Free energy of a spin-5/2 Heisenberg cluster on a ring of 4

Quantum spins a, b, c, d of size 5/2 have H = ΣJ S·S′ = a·b + c·d − 2 (a·d + b·c). With ħ and Boltzmann's constant 1, bound F = −T ln Z at T = 10.

Bounds are rounded outwards (lower ones down, upper ones up), and the gaps between them come from the printed numbers.

There are 6⁴ = 1296 states. With X = S(S + 1) = 35/4, the means mₙ of Hⁿ over them are m₁ = 0, m₂ = ΣJ²XX′/3 = (2×(35/4)² + 2×4×(35/4)²)/3 = 6125/24 and, with no triangles, m₃ = −ΣJ³XX′/6 = −(2×(35/4)² − 2×8×(35/4)²)/6 = 8575/48. Exact integer traces give the next ones as 13290515/72, 325290175/864.

Adding angular momenta, a·b ≥ −35/4, −2 a·d ≥ −25/2, −2 b·c ≥ −25/2 and c·d ≥ −35/4, so H ≥ −85/2. Likewise a·b ≤ 25/4, −2 a·d ≤ 35/2, −2 b·c ≤ 35/2 and c·d ≤ 25/4, so H ≤ 95/2.

Z/1296 is the mean over the spectrum of φ(x) = exp(−(1/10)x), whose derivatives alternate in sign. A Gauss, Radau or Lobatto rule replaces the spectrum by a few weighted nodes with the same first K moments. It fixes none, one or both of those two ends as nodes, and the others are the roots of an orthogonal polynomial. By Hermite's remainder it overestimates Z if it has a node at −85/2, and otherwise underestimates it.
K = 2: Radau gives (245/1979) φ(−85/2) + 0.8762 φ(1225/204) ≈ 8.679 + 0.481, so F ≥ −93.819.
   Radau gives 0.89838 φ(−5.3728) + (245/2411) φ(95/2) ≈ 1.5374 + 0.0009, so F ≤ −75.977.
K = 3: Lobatto gives 0.073374 φ(−85/2) + 0.87240 φ(0.62227) + 0.054222 φ(95/2) ≈ 5.144 + 0.820 + 0.0005, so F ≥ −89.529.
   Gauss, from the roots of 120x² − 84x − 30625, gives 0.51095 φ(−15.629) + 0.4890 φ(16.33) ≈ 2.4386 + 0.0955, so F ≤ −80.968.
K = 4: Radau, from the roots of x² − 13.271x − 179.72, gives 0.034461 φ(−85/2) + 0.64798 φ(−8.323) + 0.31756 φ(21.59) ≈ 2.416 + 1.489 + 0.037, so F ≥ −85.388.
   Radau, from the roots of x² + 10.587x − 194.56, gives 0.35261 φ(−20.213) + 0.6237 φ(9.626) + 0.02365 φ(95/2) ≈ 2.6615 + 0.2382 + 0.0002, so F ≤ −82.317.
K = 5: Lobatto, from the roots of x² − 2.1184x − 186.66, gives 0.023515 φ(−85/2) + 0.50672 φ(−12.644) + 0.4554 φ(14.76) + 0.01440 φ(95/2) ≈ 1.649 + 1.794 + 0.104 + 0.0001, so F ≥ −84.332.
   Gauss, from the roots of x³ − 1.690x² − 722.1x + 252.7, gives 0.18536 φ(−26.219) + 0.6465 φ(0.3497) + 0.1681 φ(27.56) ≈ 2.5509 + 0.6243 + 0.0107, so F ≤ −83.257.
K = 6: Radau, from the roots of x³ − 17.5206x² − 512.017x + 3097.71, gives 0.01430271 φ(−85/2) + 0.3106058 φ(−18.7054) + 0.5654520 φ(5.36640) + 0.1096395 φ(30.8596) ≈ 1.003 + 2.016 + 0.331 + 0.005, so F ≥ −83.775.
   Radau, from the roots of x³ + 12.206x² − 574.99x − 2451.0, gives 0.12772 φ(−29.08) + 0.59088 φ(−4.032) + 0.27337 φ(20.91) + 0.0080297 φ(95/2) ≈ 2.340 + 0.884 + 0.034 + 7×10⁻⁵, so F ≤ −83.481.

Twenty traces took 0.7 s. Gaps are relative to −T ln 1296 − F, which is 11.9 at the last row's midpoint, and K = 11 is skipped.
K | F ≥ | F ≤ | gap
6 | −83.775 | −83.481 | 2.5%
7 | −83.663 | −83.584 | 0.66%
8 | −83.622 | −83.604 | 0.15%
9 | −83.6150 | −83.6111 | 0.033%
10 | −83.61281 | −83.61211 | 0.0059%
12 | −83.612435 | −83.612415 | 0.00017%
13 | −83.6124265 | −83.6124234 | 2.6×10⁻⁵%
For the lower bound at K = 6, the floor −40.31 from a certified diagonalization gives −83.738.

The susceptibility has χT = tr M²e^(−H/T)/Z, with M = ΣSᶻ. The same rules bound that trace, on the spectrum weighted by M², and it is divided by the opposite bound on Z. The mean of M² over all states is ΣX/3 = 35/3, that of M²H is (2/9)ΣJXX′ = −1225/36, and higher powers of H give 226625/108, −5640635/432, 478865975/432, −4568062345/576. With K = 12:
T | F ≥ | F ≤ | χT ≥ | χT ≤
40 | −289.847 | −289.846 | 12.220 | 12.221
20 | −149.589 | −149.588 | 12.141 | 12.142
10 | −83.613 | −83.612 | 10.490 | 10.491
5 | −56.167 | −56.157 | 6.40 | 6.43
5/2 | −46.40 | −45.99 | 2.67 | 3.83